A one-dimensional cluster A₂BC with contact forces

The real line holds two bosons A of mass 1, one particle B of mass 4 and a fixed centre C. H = Σpᵢ²/2mᵢ + Σgᵢⱼδ(xᵢ − xⱼ) over six pairs (ħ = 1), where g(AA) = 1, g(AB) = −4, g(AC) = −3 and g(BC) = −1. Is A₂BC stable, and where is the bottom E of its spectrum?

Decimal bounds, including those on the margin of stability, are rounded outwards (lower ones down, upper ones up). Percentages come from the printed bounds.

A pair of reduced mass μ has the cusp exp(−κ|x|), with κ = −μg: κ(AA) = −1 × 1/2 = −1/2, κ(AB) = 4 × 4/5 = 16/5, κ(AC) = 3 × 1 = 3 and κ(BC) = 1 × 4 = 4. So AB is bound at −½ × 16/5 × 4 = −32/5, AC is bound at −½ × 3 × 3 = −9/2 and BC is bound at −½ × 4 × 1 = −2.

Share each particle's kinetic energy equally among its attractive pairs (two for A, three for B), which then have reduced masses μ(AB) = 12/7, μ(AC) = 2 and μ(BC) = 12. Dropping the AA repulsion leaves E ≥ −Σμg²/2 = −360/7 ≥ −51.4286.

Barta: E is at least the least Hψ/ψ of any positive ψ. The product ψ of the six cusps cancels every δ, and decays in each gap at the rate a = Σκ of the pairs spanning it. With vᵢ = −∂ᵢ ln ψ/mᵢ, the six orderings up to reflection have
ordering | a | v | Hψ/ψ = −Σ½mv² | probability
AABC | 57/10, 62/5, 10 | −57/10, −67/10, 3/5, 0 | −3249/200 − 4489/200 − 18/25 = −3941/100 | 0.1349
AACB | 57/10, 62/5, 52/5 | −57/10, −67/10, 0, 13/5 | −3249/200 − 4489/200 − 338/25 = −5221/100 | 0.1297
ABAC | 57/10, 97/10, 10 | −57/10, −1, −3/10, 0 | −3249/200 − 2 − 9/200 = −1829/100 | 0.1725
ABCA | 57/10, 97/10, 57/10 | −57/10, −1, 0, 57/10 | −3249/200 − 2 − 3249/200 = −3449/100 | 0.3026
ACAB | 57/10, 97/10, 52/5 | −57/10, 0, −7/10, 13/5 | −3249/200 − 49/200 − 338/25 = −3001/100 | 0.1658
BAAC | 52/5, 97/10, 10 | −13/5, 7/10, −3/10, 0 | −338/25 − 49/200 − 9/200 = −1381/100 | 0.0945
The least value, in AACB, proves E ≥ −5221/100 = −52.2100. The probabilities go as 1/Πa, and averaging with their unrounded values gives E ≤ −31.9609.

The v need not be a gradient. Squaring ∂ᵢ + mᵢvᵢ proves E ≥ −max Σ½mv² whenever the separation speeds of two neighbours, before and after their exchange, add up to at least −2g: −2 for AA, 8 for AB, 6 for AC and 2 for BC. The centre C keeps v = 0. The optimum rounds to this, with v reversed and negated in mirror images.
ordering | v | Σ½mv²
AABC | −5.31, −6.31, 0.01, 0 | 34.0063
AACB | −4.57, −5.57, 0, 2.01 | 34.0351
ABAC | −6.59, −2.46, −0.78, 0 | 34.12145
ABCA | −6.07, −1, 0, 5.22 | 34.04665
ACAB | −4.79, 0, 0.43, 3.36 | 34.1437
BAAC | −4.08, −0.21, −1.21, 0 | 34.0469
In ABCA, for instance, AB has 5.07 + 2.93 = 8 with BACA, BC has 1 + 1 = 2 with ACBA and CA has 5.22 + 0.78 = 6 with ABAC. Hence E ≥ −34.1437.

For an upper bound, let the rate in a gap depend freely on the two groups that it separates: a = 5.5 for A–ABC, 11.4 for B–A₂C, 12.4 for C–A₂B, 11.5 for A₂–BC and 11.5 for AB–AC.
ordering | probability, rounded to sum to 1 | v | Σ½mv² | contacts Σga
AABC | 0.1447 | −5.5, −6, −0.225, 0 | 33.23 | 5.5 − 46 − 12.4 = −52.9
AACB | 0.1573 | −5.5, −6, 0, 2.85 | 49.37 | 5.5 − 34.5 − 11.4 = −40.4
ABAC | 0.1447 | −5.5, −1.5, −0.9, 0 | 20.03 | −22 − 46 − 37.2 = −105.2
ABCA | 0.3262 | −5.5, −1.5, 0, 5.5 | 34.75 | −22 − 11.5 − 16.5 = −50
ACAB | 0.1573 | −5.5, 0, 0.1, 2.85 | 31.38 | −16.5 − 34.5 − 45.6 = −96.6
BAAC | 0.0698 | −2.85, −0.1, −0.9, 0 | 16.66 | −45.6 + 11.5 − 37.2 = −71.3
The unrounded entries give E ≤ −32.8073, and sums of 3, 8 and 24 such functions, with identical particles told apart and then symmetrized, give −32.9776, −33.2265 and −33.3044 (1.3 s).

Against E ≤ −33.3044, relative gaps are 54% for shared kinetic energy, 57% for Barta and 2.3% for the unrounded v, whose bound is −34.0611 (20 ms). Dropping the AA repulsion lowers that to −36.669. Uncertified, the optimum's multipliers (and the trial state) give probability 0.342 (0.328) to ABCA, 0.211 (0.181) to AACB and 0.155 (0.165) to ACAB, the trial state's three likeliest orderings, while ⟨δ⟩ is 2.44 (2.45) for AA, 4.46 (4.34) for AB, 4.67 (4.51) for AC and 6.84 (7.22) for BC.

The same bound on the fragments gives thresholds of at least −18.9067 for A + ABC, at least −11.5028 for C + A₂B, −109/10 for AB + AC, at least −7.6881 for B + A₂C and −2 for A₂ + BC. So A₂BC is stable, by at least 14.3977, or about 43% of |E|.